Concavity between exact solutions for a sextic potential in three dimensions

(a) A particle in three dimensions has H = −∇² + V with V = r⁶/16 − r⁴/2 − 3r²/4 (ħ²/2m = 1). E₀ is its lowest energy. Enclose E₀ using nearby potentials whose lowest states are known in closed form.
(b) As in (a), with V = r⁶/4 − r⁴ − 5r²/2.
(c) As in (a), with V = 9r⁶ − 6r⁴ − 20r².

Bounds, including those on roots, are rounded outwards (lower ones down, upper ones up). Gaps and percentages come from the rounded numbers as printed.

(a) The ground state has no node, so work among radial states. Here ∇²ψ = ψ″ + 2ψ′/r, with weight r².

Let λ be the coefficient of r² in V, here −3/4. The lowest level E(λ) is a minimum of linear functions, so it is concave. With φ = e^(r²/2 − r⁴/16),
  Hφ = [(λ + 1/4)r² − 3]φ
  H(r²φ) = [(λ + 5/4)r⁴ − 7r² − 6]φ
  H(r⁴φ) = [(λ + 9/4)r⁶ − 11r⁴ − 20r²]φ
At λ = −N − 1/4, H keeps polynomials of degree N in r², times φ. The N + 1 eigenfunctions so found have at most N nodes, so they are the lowest.

N = 0, λ = −1/4: E = −3.

N = 1, λ = −5/4: the matrix [[−3, −6], [−1, −7]] has the characteristic polynomial E² + 10E + 15, with lowest root −5 − √10, between −8.1623 and −8.1622.

N = 2, λ = −9/4: the matrix [[−3, −6, 0], [−2, −7, −20], [0, −1, −11]] has the characteristic polynomial E³ + 21E² + 99E + 39, with lowest root between −14.2402 and −14.2401.

The chord from N = 0 to 1 lies under the curve, so E₀ ≥ (1/2)(−3) + (1/2)(−8.1623) ≥ −5.5812. The chord from N = 2 to 1, continued, lies over it: E₀ ≤ (3/2)(−8.1622) − (1/2)(−14.2402) ≤ −5.1232.

A trial state does better. Take ψ = φ = r^(17/2) e^(−r²), so that ψ′/φ = 17/(2r) − 2r. Averaging over the normalized φ², ⟨rⁿ⁺²⟩/⟨rⁿ⟩ = (n + 20)/4, so ⟨1/r²⟩ = 2/9, ⟨r²⟩ = 5, ⟨r⁴⟩ = 55/2 and ⟨r⁶⟩ = 165. Then
  kinetic = ⟨4r² − 34 + 289/(4r²)⟩ = 20 − 34 + 289/18 = 37/18
  potential = ⟨r⁶/16 − r⁴/2 − 3r²/4⟩ = 165/16 − 55/4 − 15/4 = −115/16
and E₀ ≤ 37/18 − 115/16 = −739/144 < −5.1319.

So −5.5812 ≤ E₀ ≤ −5.1319, a gap of 13% of the zero-point energy (3.55). Numerically (uncertified) E₀ ≈ −5.44711. On the same scale the lower bound misses it by 3.8%, and the upper bounds −5.1232 and −5.1319 by 9.1% and 8.9%.

(b) Let λ be the coefficient of r² in V, here −5/2. With φ = e^(r²/2 − r⁴/8),
  Hφ = [(λ + 3/2)r² − 3]φ
  H(r²φ) = [(λ + 7/2)r⁴ − 7r² − 6]φ
  H(r⁴φ) = [(λ + 11/2)r⁶ − 11r⁴ − 20r²]φ
At λ = −2N − 3/2, H keeps polynomials of degree N in r², times φ.

N = 0, λ = −3/2: E = −3.

N = 1, λ = −7/2: the matrix [[−3, −6], [−2, −7]] has the characteristic polynomial (E + 1)(E + 9), with lowest root −9.

N = 2, λ = −11/2: the matrix [[−3, −6, 0], [−4, −7, −20], [0, −2, −11]] has the characteristic polynomial E³ + 21E² + 67E − 153, with lowest root between −16.3203 and −16.3202.

The chord from N = 0 to 1 lies under the curve, so E₀ ≥ (1/2)(−3) + (1/2)(−9) ≥ −6. The chord from N = 2 to 1, continued, lies over it: E₀ ≤ (3/2)(−9) − (1/2)(−16.3203) ≤ −5.3398.

A rough trial state does no better. Take ψ = φ = r⁴ e^(−r²), so that ψ′/φ = 4/r − 2r. Averaging over the normalized φ², ⟨rⁿ⁺²⟩/⟨rⁿ⟩ = (n + 11)/4, so ⟨1/r²⟩ = 4/9, ⟨r²⟩ = 11/4, ⟨r⁴⟩ = 143/16 and ⟨r⁶⟩ = 2145/64. Then
  kinetic = ⟨4r² − 16 + 16/r²⟩ = 11 − 16 + 64/9 = 19/9
  potential = ⟨r⁶/4 − r⁴ − 5r²/2⟩ = 2145/256 − 143/16 − 55/8 = −1903/256
and E₀ ≤ 19/9 − 1903/256 = −12263/2304 < −5.3224.

So −6.0000 ≤ E₀ ≤ −5.3398, a gap of 15% of the zero-point energy (4.49). Numerically (uncertified) E₀ ≈ −5.81008. On the same scale the lower bound misses it by 4.2%, and the upper bounds −5.3398 and −5.3224 by 10% and 11%.

(c) Let λ be the coefficient of r² in V, here −20. With φ = e^(r²/2 − 3r⁴/4),
  Hφ = [(λ + 14)r² − 3]φ
  H(r²φ) = [(λ + 26)r⁴ − 7r² − 6]φ
  H(r⁴φ) = [(λ + 38)r⁶ − 11r⁴ − 20r²]φ
At λ = −12N − 14, H keeps polynomials of degree N in r², times φ.

N = 0, λ = −14: E = −3.

N = 1, λ = −26: the matrix [[−3, −6], [−12, −7]] has the characteristic polynomial E² + 10E − 51, with lowest root −5 − 2√19, between −13.7178 and −13.7177.

N = 2, λ = −38: the matrix [[−3, −6, 0], [−24, −7, −20], [0, −12, −11]] has the characteristic polynomial E³ + 21E² − 253E − 2073, with lowest root between −27.4638 and −27.4637.

The chord from N = 0 to 1 lies under the curve, so E₀ ≥ (1/2)(−3) + (1/2)(−13.7178) ≥ −8.3589. The chord from N = 2 to 1, continued, lies over it: E₀ ≤ (3/2)(−13.7177) − (1/2)(−27.4638) ≤ −6.8446.

A rough trial state does no better. Take ψ = (1 + 15r²)φ with φ = e^(−9r²/4), so that ψ′/φ = 51r/2 − 135r³/2. Averaging over the normalized φ², ⟨rⁿ⁺²⟩/⟨rⁿ⟩ = (n + 3)/9, so ⟨r²⟩ = 1/3, ⟨r⁴⟩ = 5/27, ⟨r⁶⟩ = 35/243, ⟨r⁸⟩ = 35/243 and ⟨r¹⁰⟩ = 385/2187. Then
  norm = ⟨225r⁴ + 30r² + 1⟩ = 125/3 + 10 + 1 = 158/3
  kinetic = ⟨18225r⁶/4 − 6885r⁴/2 + 2601r²/4⟩ = 2625/4 − 1275/2 + 867/4 = 471/2
  potential = ⟨2025r¹⁰ − 1080r⁸ − 4671r⁶ − 606r⁴ − 20r²⟩ = 9625/27 − 1400/9 − 6055/9 − 1010/9 − 20/3 = −15950/27
and E₀ ≤ (471/2 − 15950/27)/(158/3) = −19183/2844 < −6.7450.

So −8.3589 ≤ E₀ ≤ −6.8446, a gap of 16% of the zero-point energy (9.33). Numerically (uncertified) E₀ ≈ −7.95761. On the same scale the lower bound misses it by 4.3%, and the upper bounds −6.8446 and −6.7450 by 12% and 13%.